The band edge of a layered potential

(a) A particle on the line has H = −d²/dx² + V (ħ²/2m = 1). V is periodic, and each period has layers of widths w = (1, 1, 1, 1/2, 1/2) and heights h = (0, 4, 8, 6, 8). Enclose the bottom E₀ of the spectrum.
(b) As in (a), with h = (0, 4, 8, 10, 8).
(c) As in (a), with h = (0, 4, 8, 16, 8).

Bounds are rounded outwards (lower ones down, upper ones up), the free gap is rounded down, and the rank-one test's sum is rounded up. Percentages come from the rounded numbers as printed.

(a) The bottom belongs to a periodic function, and H ≥ V + W′ − W² for any W. The mean of V is μ = (4 + 8 + 3 + 4)/4 = 19/4, an upper bound. With W′ = μ − V, W passes the interfaces at 0, 19/4, 11/2, 9/4, 13/8, 0 plus a constant, so centring it gives E₀ ≥ 19/4 − (11/4)² = −45/16 > −2.82, no better than min V.

On one period −d²/dx² ≥ Δ(1 − |1⟩⟨1|), with Δ ≤ 4π²/(Σw)², the free gap, and |1⟩ the normalized constant. By Cauchy–Schwarz, H ≥ E if E < Δ and Σw/(h + Δ − E) ≤ Σw/Δ. Here π²/4 > 12/5 = Δ, and E = 3/2 passes the rank-one test: 10/9 + 10/49 + 10/89 + 5/69 + 5/89 ≤ 1.56 ≤ 5/3. So E₀ ≥ 3/2 = 1.5.

For an upper bound let g be periodic with mean zero and g″ = V − μ, so that ∫Vg = −∫g′². At depth t in each layer, the first-order correction is
  g = 17/32 + 51t/16 − 19t²/8: ∫g′² = 1951/768, ∫g² = 28633/15360
  g = 43/32 − 25t/16 − 3t²/8: ∫g′² = 973/256, ∫g² = 7757/15360
  g = −19/32 − 37t/16 + 13t²/8: ∫g′² = 1039/768, ∫g² = 23257/15360
  g = −41/32 + 15t/16 + 5t²/8: ∫g′² = 1225/1536, ∫g² = 6281/12288
  g = −21/32 + 25t/16 + 13t²/8: ∫g′² = 4501/1536, ∫g² = 4159/61440
In all ∫g′² = 731/64, ∫g² = 11423/2560 and ∫(V − μ)g² = −8841/2560. So 1 + (2/3)g gives E₀ ≤ 19/4 + (−731/72 − 2947/1920)/(4 + 11423/5760) < 2.80.

So 1.50 ≤ E₀ ≤ 2.80, a gap of 60% of the depth below V's mean (2.15). Numerically (uncertified) E₀ ≈ 2.598. On the same scale the lower bounds −2.82 and 1.50 miss it by 252% and 51%, and the upper bounds 4.75 and 2.80 by 100% and 9.4%.

(b) The mean of V is μ = (4 + 8 + 5 + 4)/4 = 21/4, an upper bound. With W′ = μ − V, W passes the interfaces at 0, 21/4, 13/2, 15/4, 11/8, 0 plus a constant, so centring it gives E₀ ≥ 21/4 − (13/4)² = −85/16 > −5.32, no better than min V.

Here π²/4 > 12/5 = Δ, and E = 3/2 passes the rank-one test: 10/9 + 10/49 + 10/89 + 5/109 + 5/89 ≤ 1.53 ≤ 5/3. So E₀ ≥ 3/2 = 1.5.

At depth t in each layer, the first-order correction is
  g = 15/32 + 61t/16 − 21t²/8: ∫g′² = 949/256, ∫g² = 36953/15360
  g = 53/32 − 23t/16 − 5t²/8: ∫g′² = 3367/768, ∫g² = 2729/3072
  g = −13/32 − 43t/16 + 11t²/8: ∫g′² = 1807/768, ∫g² = 9331/5120
  g = −55/32 + t/16 + 19t²/8: ∫g′² = 1561/1536, ∫g² = 70661/61440
  g = −35/32 + 39t/16 + 11t²/8: ∫g′² = 7621/1536, ∫g² = 10471/61440
In all ∫g′² = 1051/64, ∫g² = 16479/2560 and ∫(V − μ)g² = −4297/1536. So 1 + (1/2)g gives E₀ ≤ 21/4 + (−3153/256 − 4297/6144)/(4 + 16479/10240) < 2.93.

So 1.50 ≤ E₀ ≤ 2.93, a gap of 54% of the depth below V's mean (2.63). Numerically (uncertified) E₀ ≈ 2.625. On the same scale the lower bounds −5.32 and 1.50 miss it by 302% and 43%, and the upper bounds 5.25 and 2.93 by 100% and 12%.

(c) The mean of V is μ = (4 + 8 + 8 + 4)/4 = 6, an upper bound. With W′ = μ − V, W passes the interfaces at 0, 6, 8, 6, 1, 0 plus a constant, so centring it gives E₀ ≥ 6 − 4² = −10, no better than min V.

Here π²/4 > 12/5 = Δ, and E = 3/2 passes the rank-one test: 10/9 + 10/49 + 10/89 + 5/169 + 5/89 ≤ 1.52 ≤ 5/3. So E₀ ≥ 3/2 = 1.5.

At depth t in each layer, the first-order correction is
  g = 3/8 + 19t/4 − 3t²: ∫g′² = 97/16, ∫g² = 3233/960
  g = 17/8 − 5t/4 − t²: ∫g′² = 259/48, ∫g² = 1717/960
  g = −1/8 − 13t/4 + t²: ∫g′² = 259/48, ∫g² = 779/320
  g = −19/8 − 5t/4 + 5t²: ∫g′² = 175/96, ∫g² = 499/192
  g = −7/4 + 15t/4 + t²: ∫g′² = 871/96, ∫g² = 109/240
In all ∫g′² = 111/4, ∫g² = 1703/160 and ∫(V − μ)g² = 479/60. So 1 + (1/2)g gives E₀ ≤ 6 + (−333/16 + 479/240)/(4 + 1703/640) = 40606/12789 < 3.18.

So 1.50 ≤ E₀ ≤ 3.18, a gap of 50% of the depth below V's mean (3.35). Numerically (uncertified) E₀ ≈ 2.647. On the same scale the lower bounds −10.00 and 1.50 miss it by 378% and 34%, and the upper bounds 6.00 and 3.18 by 100% and 16%.